Lower bounds from smaller clusters, for charges (+6, −2, −1, −3) of masses (3, 3, 1.5, 1)

Four point charges move in continuous three-dimensional space, with H = Σ pᵢ²/2mᵢ + Σᵢ<ⱼ qᵢqⱼ/rᵢⱼ and ħ = 1. Particles 1 to 4 have charges +6, −2, −1, −3 and masses 3, 3, 1.5, 1. E is the bottom of the spectrum, at zero total momentum. Labels such as 12 name groups of particles. Bound E by splitting H.

Bounds are rounded outwards (lower ones down, upper ones up). Gaps, and percentages of them, come from the printed numbers.

If H is split into pieces, E is at least the sum of their ground energies. An attraction −g/r with kinetic energy νk²/2, where the momentum k is conjugate to the separation, has the ground energy −g²/(2ν). An isolated pair has ν = 1/mᵢ + 1/mⱼ:
attracting pairs | g | ν | energy alone
12 | 12 | 2/3 | −108
13 | 6 | 1 | −18
14 | 18 | 4/3 | −121.5

Drop the repulsions (23, 24, 34) and divide each particle's kinetic energy equally among its attractions. Rounded down, the pairs get ν₁₂ = 4/9; ν₁₃ = 7/9; ν₁₄ = 10/9, so E ≥ −½[144/(4/9) + 36/(7/9) + 324/(10/9)] ≥ −330.95. Better, particle 1 gives all to 12. Then ν₁₂ = ν₁₃ = 2/3; ν₁₄ = 1, and E ≥ −½[144/(2/3) + 36/(2/3) + 324/1] = −297.00.

At zero total momentum p₁ can be eliminated, and any combination Σcₙpₙ with cⱼ − cᵢ = 1 (and c₁ = 0) is conjugate to the separation of i and j. A semidefinite program picks
k₁₂ = p₂ + 0.397p₃ + 0.245p₄, ν₁₂ = 0.639
k₁₃ = 0.055p₂ + p₃ + 0.045p₄, ν₁₃ = 0.856
k₁₄ = 0.135p₂ + 0.18p₃ + p₄, ν₁₄ = 1.292
To three decimals, Σνk² is 0.665p₂² + 0.999p₃² + 1.332p₄² + 0.664p₂·p₃ + 0.666p₂·p₄ + 0.666p₃·p₄, and twice the kinetic energy is 0.667p₂² + p₃² + 1.333p₄² + 0.667p₂·p₃ + 0.667p₂·p₄ + 0.667p₃·p₄. Unrounded, the latter minus the former is positive semidefinite. So E ≥ −½[144/0.639 + 36/0.856 + 324/1.292] ≥ −259.10.

A triple can also keep part of a repulsion. Each takes a positive part of the kinetic form, which fixes its three ν (rounded here, with their shares of the isolated values; the rest of each is spent in triples that lack that pair). Its energy is at least inf (hφ)/φ for its Hamiltonian h and any φ > 0 (Barta). Here log φ is a polynomial of 255 terms in compactified distances, and Bernstein expansions verify the infimum. With optimized shares:
123: potential −1.08/r₁₂ − 2.28/r₁₃ + 2/r₂₃, with ν₁₂ = 0.06403 (9.6%), ν₁₃ = 0.27838 (28%), ν₂₃ = 0.21120 (21%). Its pair 13 alone would have −9.337, and the triple is above −9.404.
124: potential −10.92/r₁₂ − 16.2/r₁₄ + 6/r₂₄, with ν₁₂ = 0.6021 (90%), ν₁₄ = 1.1843 (89%), ν₂₄ = 1.1510 (86%). Its pair 14 alone would have −110.8, and the triple is above −159.477.
134: potential −3.72/r₁₃ − 1.8/r₁₄ + 3/r₃₄, with ν₁₃ = 0.6024 (60%), ν₁₄ = 0.1483 (11%), ν₃₄ = 0.5579 (33%). Its pair 13 alone would have −11.49, and the triple is above −11.678.
So E ≥ −9.404 − 159.477 − 11.678 ≥ −180.56.

From above, 200 correlated Gaussians give E ≤ −179.25, in ball arithmetic. Relative to that energy:
pieces | E ≥ | gap | seconds
pairs, equal shares | −330.95 | 85% | –
pairs, tuned shares | −297.00 | 66% | –
pairs, mixed momenta | −259.10 | 45% | 0.04
triples | −180.56 | 0.73% | 67
Thus −180.56 ≤ E ≤ −179.25, from the row for triples. Triples close 98% of the gap that pairs leave.

The rest is uncertified. The triples' own trial energies add up to −179.63, so up to about 71% of their gap comes from bounding them, and the rest from the splitting. With the repulsions dropped, the best triples would give about −257. In the Gaussian state the repulsion is 3.12 (23), 49.8 (24) and 4.53 (34), or 72% of the pairs' gap of 79.85. Each triple's mean in that state exceeds its bound. The last column is the loss, relative to |E|, of the best splitting without that triple and its copies.
triple | mean | excess, over all copies | loss without it
123 | −9.200 | 0.204 | 3.5%
124 | −158.674 | 0.803 | 32%
134 | −11.384 | 0.294 | 5.2%

The relaxations' optimal ⟨1/r⟩, beside the Gaussian state's:
pairs | coupling | pairs' optimum | triples' optimum | Gaussians
12 | −12 | 18.8 | 16 | 16.4
13 | −6 | 7.01 | 1.9 | 1.59
14 | −18 | 13.9 | 12 | 11.6
23 | +2 | dropped | 1.8 | 1.56
24 | +6 | dropped | 8.2 | 8.30
34 | +3 | dropped | 1.7 | 1.51